Rydberg blockade on a 10-site patch of the square lattice, at detuning Δ = 2

10 atoms sit on a square grid of spacing 1 (dots are empty):
  .  1  2  .
  3  4  5  6
  7  8  9  .
  . 10  .  .
A radius of 1.6 blockades 23 pairs: 1–2, 1–3, 1–4, 1–5, 2–4, 2–5, 2–6, 3–4, 3–7, 3–8, 4–5, 4–7, 4–8, 4–9, 5–6, 5–8, 5–9, 6–9, 7–8, 7–10, 8–9, 8–10, 9–10. No such pair may be doubly excited. In units of half the Rabi frequency, H = −Σ σˣᵢ − Δk on the allowed configurations, where k counts excited atoms and Δ = 2. Bound the lowest energy E₀.

Bounds, including those on Hψ/ψ, ⟨k⟩ and the cliques' levels, are rounded outwards (lower ones down, upper ones up). Widths come from the printed bounds.

Keeping the blockade only inside the cliques {1,2,4,5}, {3,7}, {6}, {8,9,10} enlarges the space, which can only lower the energy. Each clique is then a superatom whose drive grows as √size, with lowest level −(2 + √(4 + 4×4))/2 > −3.237, −(2 + √(4 + 4×3))/2 = −3, −(2 + √(4 + 4×2))/2 > −2.733 and −(2 + √(4 + 4×1))/2 > −2.415, so E₀ ≥ −3.237 − 3 − 2.733 − 2.415 = −11.385.

Off-diagonal elements are ≤ 0, so E₀ ≥ min Hψ/ψ for any ψ > 0 (Barta). The N(k) configurations with k excitations leave at most F(k) atoms free to be excited. Take ψ = 0.92ᵏ. Then Hψ/ψ (last column) is lowest for an excited set that leaves the most free:
k | N | such a set | its free atoms | F | −k/0.92 − 2k − 0.92F ≥
0 | 1 | {} | {1…10} | 10 | −9.2
1 | 10 | {6} | {1,3,4,7,8,10} | 6 | −8.61
2 | 22 | {1,6} | {7,8,10} | 3 | −8.94
3 | 10 | {1,6,7} | {} | 0 | −9.27
So this ψ gives E₀ ≥ −9.27. From above, ψ = 1.3ᵏ weights the rows by N×1.69ᵏ ≈ 1, 16.9, 62.8, 48.3. The unrounded weights give ⟨k⟩ ≥ 2.227, so E₀ ≤ −(2 + 2/1.3)⟨k⟩ ≤ −7.88.

Now let ψ be any function of k. Barta gives E₀ ≥ −9.02 if every ratio r(k) = ψ(k+1)/ψ(k) has F(k)r(k) ≤ 9.02 − 2k − k/r(k−1). Rounding each down:
  r(0) = 9.02/10 → 0.902
  r(1) = (9.02 − 2 − 1/0.902)/6 → 0.985
  r(2) = (9.02 − 4 − 2/0.985)/3 → 0.996
and finally 9.02 − 6 − 3/0.996 ≈ 0.0080 ≥ 0. This is a tridiagonal eigenproblem with squared off-diagonals (k+1)F(k) = 10, 12, 9. Rayleigh's upper bound replaces F(k) by its mean (k+1)N(k+1)/N(k), giving 10, 2²×22/10 ≈ 8.80, 3²×10/22 ≈ 4.09.

Barta's and Rayleigh's bounds, each optimized separately, with parameters counted after symmetry and widths relative to the 2.2422 that driving provably gains below −6:
  ψ(k), from the two tridiagonal eigenvalues (3 parameters): [−9.0159, −7.9592], 47%
  a factor per excited atom (6 parameters): [−9.2101, −8.1242], 48%
  × a function of k (8 parameters): [−8.7856, −8.1447], 29%
  × a factor per free atom (14 parameters): [−8.3508, −8.2395], 5.0%
  × pair factors at distance 2 in the blockade graph (21 parameters): [−8.2791, −8.2415], 1.7%
  eigenvector (all 43 configurations): [−8.2423, −8.2422]

Eigenvectors also give E₀ ≥ −7.6843 at Δ = 1.75 and −8.8243 at 2.25. By concavity in Δ, the ground state's ⟨k⟩ lies between 4(8.2422 − 7.6843) = 2.2316 and 4(8.8243 − 8.2422) = 2.3284. So a measurement finds one of the 10 maximum independent sets with probability ≥ ⟨k⟩ − 2 ≥ 0.2316 (numerically 0.45).